Quantum Max Cut on a graph with 11 vertices and 18 edges

On 11 qubits, hᵢⱼ = (1 − SWAPᵢⱼ)/2 projects on a singlet. Bound the top eigenvalue λ of Σ hᵢⱼ over the 18 edges 1–2, 1–11, 2–3, 3–4, 3–6, 4–5, 4–8, 4–9, 5–6, 5–10, 6–7, 6–9, 7–8, 7–10, 8–9, 8–11, 9–10, 10–11.

Bounds are rounded outwards (lower ones down, upper ones up). Percentages come from the printed bounds, and the share of λ that the matching achieves is rounded down.

Any state's score bounds λ from below. A maximum cut, {1,3,5,7,9,11} | {2,4,6,8,10}, misses 1–11, 4–8, and scores 16/2 as a product state. Singlets on the matching 2–3, 4–9, 5–10, 6–7, 8–11 leave 1/4 on the other edges, and score 5 + 13/4 = 8.25.

From above, a star of d edges has Σh ≤ (d+1)/2, so the positive parts of 2⟨h⟩ − 1 form a fractional matching. Its dual, yᵢ + yⱼ ≥ 1 with y = 1/2 on every vertex, gives λ ≤ (18 + 5.5)/2 = 11.75.

Squares of Hermitian operators are nonnegative, and expand by h² = h and {hᵢⱼ, hᵢₖ} = (hᵢⱼ + hᵢₖ − hⱼₖ)/2. Images are under (1 2)(3 11)(4 8)(5 7)(6 10).
  (3 − 2(h₁,₂ + h₁,₁₁))² = 9 − 6(h₁,₂ + h₁,₁₁) − 2h₂,₁₁, weight 75, 2 images
  (5 − 2(h₃,₄ + h₄,₉) − 3h₄,₅ − h₄,₈)² = 25 − 10(h₃,₄ + h₄,₉) − 13.5h₄,₅ − 5.5h₄,₈ − 3(h₃,₅ + h₅,₉) − (h₃,₈ + h₈,₉) − 2h₃,₉ − 1.5h₅,₈, weight 52, 2 images
  (5 − 3h₄,₅ − 2(h₅,₆ + h₅,₁₀))² = 25 − 15h₄,₅ − 11(h₅,₆ + h₅,₁₀) − 3(h₄,₆ + h₄,₁₀) − 2h₆,₁₀, weight 13, 2 images
  (10 − 3h₃,₆ − 4(h₅,₆ + h₆,₇) − 5h₆,₉)² = 100 − 31.5h₃,₆ − 40(h₅,₆ + h₆,₇) − 47.5h₆,₉ − 6(h₃,₅ + h₃,₇) − 7.5h₃,₉ − 8h₅,₇ − 10(h₅,₉ + h₇,₉), weight 19, 2 images
  (8 − 5h₁,₁₁ − 4h₈,₁₁ − 3h₁₀,₁₁)² = 64 − 37.5h₁,₁₁ − 32h₈,₁₁ − 25.5h₁₀,₁₁ − 10h₁,₈ − 7.5h₁,₁₀ − 6h₈,₁₀, weight 12, 2 images
  (3 − 2(h₄,₈ + h₄,₉ + h₈,₉))² = 9 − 6(h₄,₈ + h₄,₉ + h₈,₉), weight 55
The weighted sum is ≥ 0, with constant 2×75×9 + 2×52×25 + 2×13×25 + 2×19×100 + 2×12×64 + 55×9 = 10431. Dropping non-edges, each coefficient of −h should reach 903:
  1–2: 2×75×6 = 900, short by 3
  1–11, 2–3: 75×6 + 12×37.5 = 900, short by 3 each
  3–4, 8–11: 52×10 + 12×32 = 904
  3–6, 10–11: 19×31.5 + 12×25.5 = 904.5
  4–5, 7–8: 52×13.5 + 13×15 = 897, short by 6 each
  4–8: 2×52×5.5 + 55×6 = 902, short by 1
  4–9, 8–9: 52×10 + 52×1 + 55×6 = 902, short by 1 each
  5–6, 7–10: 13×11 + 19×40 = 903
  5–10, 6–7: 13×11 + 19×40 = 903
  6–9, 9–10: 19×47.5 = 902.5, short by 0.5 each
Since h ≤ 1, λ ≤ (10431 + 25)/903 < 11.5792.

Diagonalization certifies 10.5890 ≤ λ ≤ 10.5891. Measured from the lower end, the stars are 11% off and these squares 9.4%. At level k of a hierarchy, a semidefinite program finds the best sum of squares of degree-k polynomials in Paulis or swaps:
  Pauli level 1 (30 moments): λ ≤ 15.8948, 50% off
  swap level 1 (540 moments, 0.1 s): λ ≤ 10.8929, 2.9% off
  Pauli level 2 (540 moments, 0.3 s): λ ≤ 10.7390, 1.4% off
  swap level 1 plus products of two edges (2355 moments, 9 s): λ ≤ 10.5924, 0.032% off

Uncertified ⟨h⟩ at swap level 1 (in brackets, the top eigenstate), for one edge of each symmetry class: 0.72 (0.92) on 1–2, 0.67 (0.43) on 1–11, 0.67 (0.74) on 3–4, 0.54 (0.59) on 3–6, 0.68 (0.62) on 4–5, 0.26 (0.24) on 4–8, 0.55 (0.52) on 4–9, 0.64 (0.64) on 5–6, 0.59 (0.57) on 5–10, 0.62 (0.61) on 6–9. The relaxation puts 17.769 on the 55 pairs within {1…11}, where a total spin ≥ 1/2 allows (11 − 1)(11 + 3)/8 = 17.5. That constraint alone gives 10.8065, closing 28% of the gap.

Total spin 11/2 scores 0. For each lower total spin S, the top eigenvalue, and its bound from swap level 1 with ⟨hS²⟩ = S(S+1)⟨h⟩ imposed:
  S = 9/2, irrep [10,1], dimension 11 − 1 = 10: x/2 ≈ 3.428, where x⁴ − 14x³ + 64x² − 111x + 55 = 0; bound 3.429
  S = 7/2, irrep [9,2], dimension 55 − 11 = 44: 6.089; bound 6.246
  S = 5/2, irrep [8,3], dimension 165 − 55 = 110: 8.120; bound 8.422
  S = 3/2, irrep [7,4], dimension 330 − 165 = 165: 9.592; bound 9.938
  S = 1/2, irrep [6,5], dimension 462 − 330 = 132: 10.589; bound 10.794
Only S = 1/2 has a bound reaching λ.

By the printed squares alone, the matching achieves 8.25/11.5792 ≥ 71.2% of λ. With an integral matching the star formula would read (18 + 5)/2 = 11.5, which the squares miss but diagonalization confirms.